A strict-correlation bound on the ground state of three electrons hopping on 10 sites of a Lieb lattice

A finite lattice model has three spin-polarized electrons, at most one per site. The sites are A (1,0), B (3,0), C (0,1), D (1,1), E (2,1), F (3,1), G (4,1), H (1,2), J (1,3), K (1,4):

    A   B
  C D E F G
    H
    J
    K

The gate-screened pair energy 100(1/r − 1/√(r² + 4)) is rounded to w = 55, 30, 15, 11, 6, 6, 5, 3, 3, 2, 2 at squared distances r² = 1, 2, 4, 5, 8, 9, 10, 13, 16, 18, 20. A trap 16r² around E gives the rounded site energies v = A 32, B 32, C 64, D 16, E 0, F 16, G 64, H 32, J 80, K 160. With n_i counting the particles on site i, the Hamiltonian is Ĥ = T + Σ v_i n_i + W, where W is the total repulsion and T hops with amplitude −t = −20 along the bonds AD, BF, CD, DE, DH, EF, FG, HJ, JK. E₀ is its lowest eigenvalue.

Bounds are rounded outwards (lower ones down, upper ones up). Gaps come from the printed numbers.

The pair energies are
   B  C  D  E  F  G  H  J  K
A 15 30 55 30 11  5 15  6  3
B     5 11 30 55 30  6  3  2
C       55 15  6  3 30 11  5
D          55 15  6 55 15  6
E             55 15 30 11  5
F                55 11  6  3
G                    5  3  2
H                      55 15
J                         55

Upper bounds. Without hopping, the best configuration (list of occupied sites) is AFH, with repulsion 11 + 15 + 11 = 37 and site energy 80, so E₀ ≤ 117. A trial vector from diagonalizing 120 states gives E₀ ≤ 58.71, with ⟨n⟩ = A 0.50, B 0.23, C 0.04, D 0.40, E 0.20, F 0.62, G 0.08, H 0.66, J 0.28, K 0.01 (rounding makes them total 3.02). Gaps are relative to the 58.29 that hopping gains.

Lower bounds. For any potential u, Ĥ = (T + Σ (v_i + u_i) n_i) + (W − Σ u_i n_i). The first part describes free fermions, and is at least the sum of its lowest filled levels, which are rounded down here. The second is classical, and is at least its minimum over the 120 configurations.
1. Take u = 0. The filled levels sum to −27.82 − 6.00 + 16.51 = −17.31. The classical minimum is 10, at AGK (tied with CGK). So E₀ ≥ −7.31 (gap 113%).
2. Take u = −v, which leaves bare hopping. The filled levels sum to −44.18 − 32.58 − 24.24 = −101.00. The classical minimum is 37 + 80 = 117, at AFH. So E₀ ≥ 16.00 (gap 73%).
3. Take the mean field of the trial occupations, Σ_{j≠i} w_ij ⟨n_j⟩, rounded and shifted: u = (18, 26, 35, 61, 70, 16, 20, 28, 20, 0). The filled levels sum to 10.27 + 29.32 + 50.62 = 90.21. The classical minimum is 33 − 125 = −92, at CEG. So E₀ ≥ −1.79 (gap 104%).
4. Maximize over u, which is Kohn–Sham theory with the strictly correlated functional, and round: u = (39, 33, 32, 75, 75, 40, 17, 49, 12, 0). The filled levels sum to 27.32 + 44.94 + 65.98 = 138.24. The classical minimum is 37 − 128 = −91, at AFH (tied with BDJ, BEH, CEG, DEG, DFJ, DFK and EGH). So E₀ ≥ 47.24 (gap 20%).

Before u is rounded, mixtures of the free ground states and of the classical minima share one density, A 0.37, B 0.30, C 0.06, D 0.39, E 0.28, F 0.61, G 0.09, H 0.55, J 0.34, K 0.01 (uncertified). The determinant of the filled levels is itself a trial state, with energy at most 62.2. The gap of 11.47 has two sources: the trial vector lies 2.00 above step 4's sum of levels and 9.47 above its classical minimum. Eight of the vector's likeliest configurations are
configuration | repulsion W | Σu | W − Σu above its minimum | probability
AFH | 11 + 15 + 11 = 37 | 128 | 0 | 0.222
DFH | 15 + 55 + 11 = 81 | 164 | 8 | 0.125
DFJ | 15 + 15 + 6 = 36 | 127 | 0 | 0.084
ABH | 15 + 15 + 6 = 36 | 121 | 6 | 0.061
AFJ | 11 + 6 + 6 = 23 | 91 | 23 | 0.059
BDH | 11 + 6 + 55 = 72 | 157 | 6 | 0.048
AEH | 30 + 15 + 30 = 75 | 163 | 3 | 0.038
EFH | 55 + 30 + 11 = 96 | 164 | 23 | 0.035

Changing the hopping, with u optimized anew and each gap relative to that hopping's gain:
t | E₀ ≥, with u = 0 | E₀ ≥, best u | E₀ ≤ | gap
1 | 41.7 | 116.581 | 116.761 | 75%
3 | 40.0 | 113.37 | 114.91 | 74%
10 | 24.7 | 89.89 | 97.79 | 41%
20 | −7.4 | 47.24 | 58.71 | 20%
30 | −44.1 | 1.61 | 13.89 | 12%
100 | −368.2 | −340.08 | −326.99 | 2.9%